Consistent marginals for a spin-½ chain with XZ, YY, ZX and X terms

Each site n ∈ ℤ has a spin ½, with Pauli matrices Xₙ, Yₙ, Zₙ, and

H = Σₙ [XₙZₙ₊₁ + 0.5 YₙYₙ₊₁ − 0.75 ZₙXₙ₊₁ − 0.5 Xₙ].

Bound the ground-state energy per site, e, by requiring a cluster's density matrix to look translation invariant.

Gaps and percentages come from the printed, rounded numbers, unless stated otherwise.

On sites 1, 2, 3, sharing each term equally among its copies gives

K = (1/2) (X₁Z₂ + X₂Z₃) + (1/4) (Y₁Y₂ + Y₂Y₃) − (3/8) (Z₁X₂ + Z₂X₃) − (1/6) (X₁ + X₂ + X₃),

whose translates add up to H. The lowest of the 8 levels of K is −1.6159. So e ≥ −1.6159 (bounds are verified and rounded outwards). Averaged over translations, the true state has the same reduced density matrix (marginal) on sites 1, 2 and on 2, 3, and minimizing ⟨K⟩ under that condition raises the bound to −1.5375. To see what matters, each row below requires one more operator to have the same mean on all its copies in the cluster. Each was picked for its gain and simplicity, from up to 13 tried at that step.

operator | copies' means in the previous optimal density matrix | e ≥ | part of the full gain so far
Zₙ | 0.74, −0.02, −0.76 | −1.5405 | 96%
Xₙ | 0.12, 0.07, 0.15 | −1.5376 | 99.9%

The multipliers of these conditions add terms that cancel between translates. Rounded, they give the certificate

K′ = 0.5 X₁Z₂ + 0.5 X₂Z₃ + 0.25 Y₁Y₂ + 0.25 Y₂Y₃ − 0.375 Z₁X₂ − 0.375 Z₂X₃ − 0.12 X₁ − 0.26 X₂ − 0.12 X₃ + 0.08 Z₁ − 0.08 Z₃.

The lowest of the 8 levels of K′ is −1.5414. So e ≥ −1.5414. The last row's −1.5376 uses the multipliers before rounding, and the full −1.5375 uses all the conditions, in separate certificates.

On sites 1…5, equal shares give −1.5379, and equal marginals on 1…4 and on 2…5 give −1.4434.

operator | copies' means in the previous optimal density matrix | e ≥ | part of the full gain so far | lost if only this row is dropped (from unrounded values)
Zₙ | 0.09, −0.44, −0.01, 0.42, −0.10 | −1.4850 | 56% | 6%
YₙYₙ₊₁ | −0.69, −0.46, −0.47, −0.68 | −1.4676 | 74% | 10%
Xₙ | 0.36, 0.09, 0.01, 0.08, 0.37 | −1.4513 | 92% | 16%
XₙZₙ₊₁ | −0.671, −0.613, −0.613, −0.675 | −1.4476 | 96% | 4%

Rounded, the multipliers of these conditions give

K″ = 0.19 X₁Z₂ + 0.32 X₂Z₃ + 0.3 X₃Z₄ + 0.19 X₄Z₅ + 0.03 Y₁Y₂ + 0.22 Y₂Y₃ + 0.22 Y₃Y₄ + 0.03 Y₄Y₅ − 0.19 Z₁X₂ − 0.185 Z₂X₃ − 0.185 Z₃X₄ − 0.19 Z₄X₅ − 0.03 X₁ − 0.14 X₂ − 0.16 X₃ − 0.13 X₄ − 0.04 X₅ + 0.05 Z₁ + 0.02 Z₂ − 0.01 Z₃ − 0.02 Z₄ − 0.04 Z₅.

The lowest of the 32 levels of K″ is −1.451502. So e ≥ −1.4516. The last row's −1.4476 uses the multipliers before rounding, and the full −1.4434 uses all the conditions, in separate certificates.

Matrix-product states of bond dimension χ give e ≤ −1.336 (χ = 2), −1.368 (χ = 4), −1.373 (χ = 8) and −1.374 (χ = 16 to 32). The best product state found has −0.914, so the correlation energy is about 0.460. The table's three lower bounds impose no condition, equal means for the terms of H, and equal marginals. The gap from the third to −1.374 is given relative to the correlation energy.

cluster | states | no condition | terms of H | marginals | gap | time
1, 2 | 4 | −2.296 | −2.296 | −2.25001 | 190% | 0.3 s
1, 2, 3 | 8 | −1.6159 | −1.562 | −1.5375 | 36% | 0.01 s
1…4 | 16 | −1.657 | −1.5372 | −1.5372 | 35% | 0.02 s
1…5 | 32 | −1.5379 | −1.448 | −1.4434 | 15% | 0.03 s
1…6 | 64 | −1.550 | −1.445 | −1.434 | 13% | 0.1 s
1…7 | 128 | −1.489 | −1.415 | −1.412 | 8.3% | 2 s

Hence −1.412 ≤ e ≤ −1.374. The lower bound comes from the marginals on sites 1…7, by a separate certificate that is not printed. On sites 1…7, operators outside H close 7% of the gap left at −1.415.

uncertified mean | optimum on 3 spins | on 7 | trial state
XₙZₙ₊₁ | −0.681 | −0.624 | −0.607
YₙYₙ₊₁ | −0.597 | −0.529 | −0.509
ZₙXₙ₊₁ | 0.678 | 0.621 | 0.602
Xₙ | 0.101 | 0.114 | 0.122
Zₙ | −0.008 | −0.010 | −0.011

The optimum has entropy 0.99 bits on sites 1, 2, 3 but 1.20 on 1, 2, a drop that no translation-invariant state can have. On 1…7 the drop is 0.34 bits.

With coefficient g on O = Xₙ, equal marginals within sites 1…6 and freshly optimized trial states with χ ≤ 16 give:

g | e ≥ | e ≤ | product state | gap | ⟨O⟩ at the optimum | in the trial state
−0.25 | −1.418 | −1.351 | −0.885 | 14% | 0.033 | 0.059
−0.5 | −1.434 | −1.374 | −0.914 | 13% | 0.094 | 0.122
−0.75 | −1.465 | −1.412 | −0.964 | 12% | 0.159 | 0.189
−1 | −1.514 | −1.469 | −1.050 | 11% | 0.235 | 0.264
−1.5 | −1.687 | −1.650 | −1.520 | 28% | 0.465 | 0.485